Building Bazley's bound for ¹A₁′, ³A₂″ and ³E′ in H₅³⁺ (trigonal bipyramid, R = 3 bohr)

Two electrons move in the continuum around fixed nuclei: H(1) and H(2) are the poles of a trigonal bipyramid with every edge R, and H(3), H(4) and H(5) go round its equator, where R = 3. In atomic units Ĥ = h₁ + h₂ + 1/r₁₂, with h = −∇²/2 − 1/r_H(1) − 1/r_H(2) − 1/r_H(3) − 1/r_H(4) − 1/r_H(5). Energies omit the nuclear repulsion, 9·1/3 + 1/4.899 ≈ 3.204. The point group is D3h, with H(1) at (0, 0, 2.45) and H(3) at (1.73, 0, 0) and the others placed by symmetry. In each of the sectors ¹A₁′ (totally symmetric), ³A₂″ (transforming like z) and ³E′ (transforming like x), the levels are E₀ ≤ E₁ ≤ …, with each multiplet counted once. Which configurations carry the lower bound on E₀?

Bounds are rounded outwards (lower ones down, upper ones up). Gaps and percentages come from the printed numbers.

The states of h below −0.62 are counted by the eigenvalues above 1 of its Birman–Schwinger kernel. Expanding that in 1425 Sturmians, with a bound on the rest, shows that eigenvalue number 27 is at most 0.96, so there are only 26: 6×a₁′ + 3×a₂″ + 5×e′ + 3×e″ + a₂′. Gaussian orbitals |i⟩ approximate those, and a₂″ + a₁′ + e′ + e″ more allow for correlation. Bounds on their residuals prove h ≥ Σ eᵢ|i⟩⟨i| − 0.62(1 − P), where P projects on all 32. These are the main ones used below, with their radius about the centre of charge, their mean inverse distance from each kind of centre (which shows where they sit) and their e:

orbital | √⟨r²⟩ | ⟨1/r_H(1)⟩ | ⟨1/r_H(3)⟩ | e
1a₁′ | 1.85 | 0.42 | 0.56 | −2.0927
1a₂″ | 2.52 | 0.64 | 0.37 | −1.7157
1e′ | 2.19 | 0.34 | 0.61 | −1.6862
2a₁′ | 2.73 | 0.65 | 0.40 | −1.4895
3a₁′ | 3.3 | 0.30 | 0.38 | −1.1170
2e′ | 3.0 | 0.30 | 0.40 | −1.0963
1e″ | 3.2 | 0.35 | 0.34 | −1.0778
2a₂″ | 3.4 | 0.43 | 0.34 | −0.9363
3e′ | 4.2 | 0.26 | 0.31 | −0.8870
3a₂″ | 4.3 | 0.33 | 0.26 | −0.8690
4a₁′ | 4.1 | 0.26 | 0.35 | −0.7633
6a₁′ | 5.4 | 0.21 | 0.24 | −0.6663

Without repulsion a configuration has its bare energy, the sum of its e. A state with an electron outside P is only known to lie above −2.0927 − 0.62 = −2.7127, a ceiling on every bound from these orbitals. Bazley's projection restores part of the repulsion: by Cauchy–Schwarz, 1/r₁₂ is at least the operator that is (Q r₁₂ Q)⁻¹ on a set Q of configurations and 0 elsewhere, so that replacement lowers every level. A bound is set either by an eigenvalue of the matrix inside Q or by something left outside. Q starts from the lowest configuration. Each later step adds the lowest one outside if that holds the bound down, and otherwise the one that gains most at that step. The first few give a certificate: with their bare energies D on a diagonal and a rounded matrix M ≥ Q r₁₂ Q, completing squares in D + M⁻¹ − x leaves as many negative ones as there are eigenvalues below x. That is done with the exact M⁻¹ and shown rounded, without terms under 0.0005, and rounding M and x can leave it a little below the table's row for the same configurations. The conclusions use each table's last row, and not these short certificates.

¹A₁′ has 7·8/2 (a₁′⊗a₁′) + 4·5/2 (a₂″⊗a₂″) + 6·7/2 (e′⊗e′) + 4·5/2 (e″⊗e″) + 1·2/2 (a₂′⊗a₂′) = 70 configurations. From above, 64 correlated Gaussians give −3.7247, which leaves 0.4607 to recover from bare (1a₁′)².

added to Q | its bare energy | bound set by | E₀ ≥ | recovered
(1a₁′)² | −2.0927 − 2.0927 = −4.1854 | Q's matrix | −3.7723 | 89.7%
(1e′)² | −1.6862 − 1.6862 = −3.3724 | Q's matrix | −3.7610 | 92.1%
1a₁′ 3a₁′ | −2.0927 − 1.1170 = −3.2097 | Q's matrix | −3.7516 | 94.2%
(1a₂″)² | −1.7157 − 1.7157 = −3.4314 | Q's matrix | −3.7469 | 95.2%
1a₁′ 2a₁′ | −2.0927 − 1.4895 = −3.5822 | Q's matrix | −3.7456 | 95.5%
1e′ 3e′ | −1.6862 − 0.8870 = −2.5732 | Q's matrix | −3.7444 | 95.7%
1a₂″ 2a₂″ | −1.7157 − 0.9363 = −2.6520 | Q's matrix | −3.7432 | 96.0%
all 70 |  | Q's matrix | −3.7352 | 97.7%

For the first three, with x = −3.755:

rows of M | rows of M⁻¹, to four decimals | diagonal of D + M⁻¹ − x
2.43  −0.57  −0.57 | 0.4469  0.0887  0.0620 | 0.0165
−0.57  2.53  0.49 | 0.0887  0.4242  −0.0461 | 0.8068
−0.57  0.49  3.41 | 0.0620  −0.0461  0.3102 | 0.8555

The quadratic form is about 0.856(v₃ + 0.072v₁ − 0.054v₂)² + 0.804(v₂ + 0.114v₁)² + 0.0014v₁². Outside Q nothing is below 1a₁′ 2a₁′ at −3.5822, so E₀ ≥ −3.755, against the table's −3.7516.

³A₂″ has 7·4 (a₁′⊗a₂″) + 6·4 (e′⊗e″) = 52 configurations. From above, 64 correlated Gaussians give −3.4849, which leaves 0.3235 to recover from bare 1a₁′ 1a₂″.

added to Q | its bare energy | bound set by | E₀ ≥ | recovered
1a₁′ 1a₂″ | −2.0927 − 1.7157 = −3.8084 | Q's matrix | −3.5075 | 93.0%
1a₂″ 2a₁′ | −1.7157 − 1.4895 = −3.2052 | Q's matrix | −3.5017 | 94.8%
1a₂″ 3a₁′ | −1.7157 − 1.1170 = −2.8327 | Q's matrix | −3.4988 | 95.7%
1e′ 1e″ | −1.6862 − 1.0778 = −2.7640 | Q's matrix | −3.4966 | 96.4%
1a₁′ 2a₂″ | −2.0927 − 0.9363 = −3.0290 | Q's matrix | −3.4949 | 96.9%
2a₁′ 2a₂″ | −1.4895 − 0.9363 = −2.4258 | Q's matrix | −3.4935 | 97.3%
1a₁′ 3a₂″ | −2.0927 − 0.8690 = −2.9617 | Q's matrix | −3.4926 | 97.6%
all 52 |  | Q's matrix | −3.4896 | 98.5%

For the first three, with x = −3.5:

rows of M | rows of M⁻¹, to four decimals | diagonal of D + M⁻¹ − x
3.33  −0.70  −0.42 | 0.3147  0.0496  0.0319 | 0.0063
−0.70  4.34  0.16 | 0.0496  0.2386  −0.0044 | 0.5334
−0.42  0.16  3.90 | 0.0319  −0.0044  0.2600 | 0.9273

The quadratic form is about 0.927(v₃ + 0.034v₁ − 0.005v₂)² + 0.533(v₂ + 0.093v₁)² + 0.0006v₁². Outside Q nothing is below 1a₁′ 2a₂″ at −3.0290, so E₀ ≥ −3.5, against the table's −3.4988.

³E′ has 7·6 (a₁′⊗e′) + 4·4 (a₂″⊗e″) + 6·5/2 (e′⊗e′) + 6·1 (e′⊗a₂′) + 4·3/2 (e″⊗e″) = 85 configurations. From above, 64 correlated Gaussians give −3.4271, which leaves 0.3518 to recover from bare 1a₁′ 1e′.

added to Q | its bare energy | bound set by | E₀ ≥ | recovered
1a₁′ 1e′ | −2.0927 − 1.6862 = −3.7789 | Q's matrix | −3.4528 | 92.7%
1e′ 3a₁′ | −1.6862 − 1.1170 = −2.8032 | Q's matrix | −3.4457 | 94.7%
1e′ 2e′ | −1.6862 − 1.0963 = −2.7825 | Q's matrix | −3.4429 | 95.5%
1a₁′ 3e′ | −2.0927 − 0.8870 = −2.9797 | Q's matrix | −3.4408 | 96.1%
1a₂″ 1e″ | −1.7157 − 1.0778 = −2.7935 | Q's matrix | −3.4397 | 96.4%
1e′ 4a₁′ | −1.6862 − 0.7633 = −2.4495 | Q's matrix | −3.4389 | 96.6%
1e′ 6a₁′ | −1.6862 − 0.6663 = −2.3525 | Q's matrix | −3.4384 | 96.8%
all 85 |  | Q's matrix | −3.4339 | 98.1%

For the first three, with x = −3.445:

rows of M | rows of M⁻¹, to four decimals | diagonal of D + M⁻¹ − x
3.08  −0.60  −0.38 | 0.3388  0.0512  0.0334 | 0.0049
−0.60  3.81  0.25 | 0.0512  0.2714  −0.0140 | 0.9132
−0.38  0.25  3.47 | 0.0334  −0.0140  0.2928 | 0.9553

The quadratic form is about 0.955(v₃ + 0.035v₁ − 0.015v₂)² + 0.913(v₂ + 0.057v₁)² + 0.0008v₁². Outside Q nothing is below 1a₁′ 2e′ at −3.1890, so E₀ ≥ −3.445, against the table's −3.4429.

Taking out of the full Q every configuration with an orbital of one symmetry lowers the bounds by:

orbitals | ¹A₁′ | ³A₂″ | ³E′
a₁′ | 0.4502 (to bare (1a₁′)²) | 0.3188 (to bare 1a₁′ 1a₂″) | 0.3450 (to bare 1a₁′ 1e′)
e′ | 0.0132 | 0.0033 | 0.3450 (to bare 1a₁′ 1e′)
a₂″ | 0.0069 | 0.3188 (to bare 1a₁′ 1a₂″) | 0.0019
e″ | 0.0009 | 0.0033 | 0.0019
a₂′ | under 0.0001 | unused | under 0.0001

The full bounds took 38 s. In the vector that attains each (uncertified), the slack comes from the projected repulsion and from replacing h by e. Those two parts reach from the unrounded bound up to that vector's own true energy, and so need not add up to the gap to the Gaussians' upper bound. That gap is also given relative to the ionization energy (the ion's ground energy, from a separate trial function, less this level's upper bound: −2.092 + 3.724 = 1.632 for ¹A₁′, −2.092 + 3.484 = 1.392 for ³A₂″, −2.092 + 3.427 = 1.335 for ³E′).

sector | leading weights | true − projected repulsion | ⟨h₁ + h₂⟩ − bare | gap
¹A₁′ | (1a₁′)² 0.955, (1e′)² 0.016, 1a₁′ 3a₁′ 0.0095 | 0.4273 − 0.4127 = 0.0146 | 0.0006 | 0.0105 (0.64%)
³A₂″ | 1a₁′ 1a₂″ 0.983, 1a₂″ 2a₁′ 0.011, 1a₁′ 2a₂″ 0.0015 | 0.3116 − 0.3066 = 0.0050 | 0.0007 | 0.0047 (0.34%)
³E′ | 1a₁′ 1e′ 0.990, 1e′ 3a₁′ 0.0041, 1a₁′ 3e′ 0.0018 | 0.3435 − 0.3356 = 0.0079 | 0.0007 | 0.0068 (0.51%)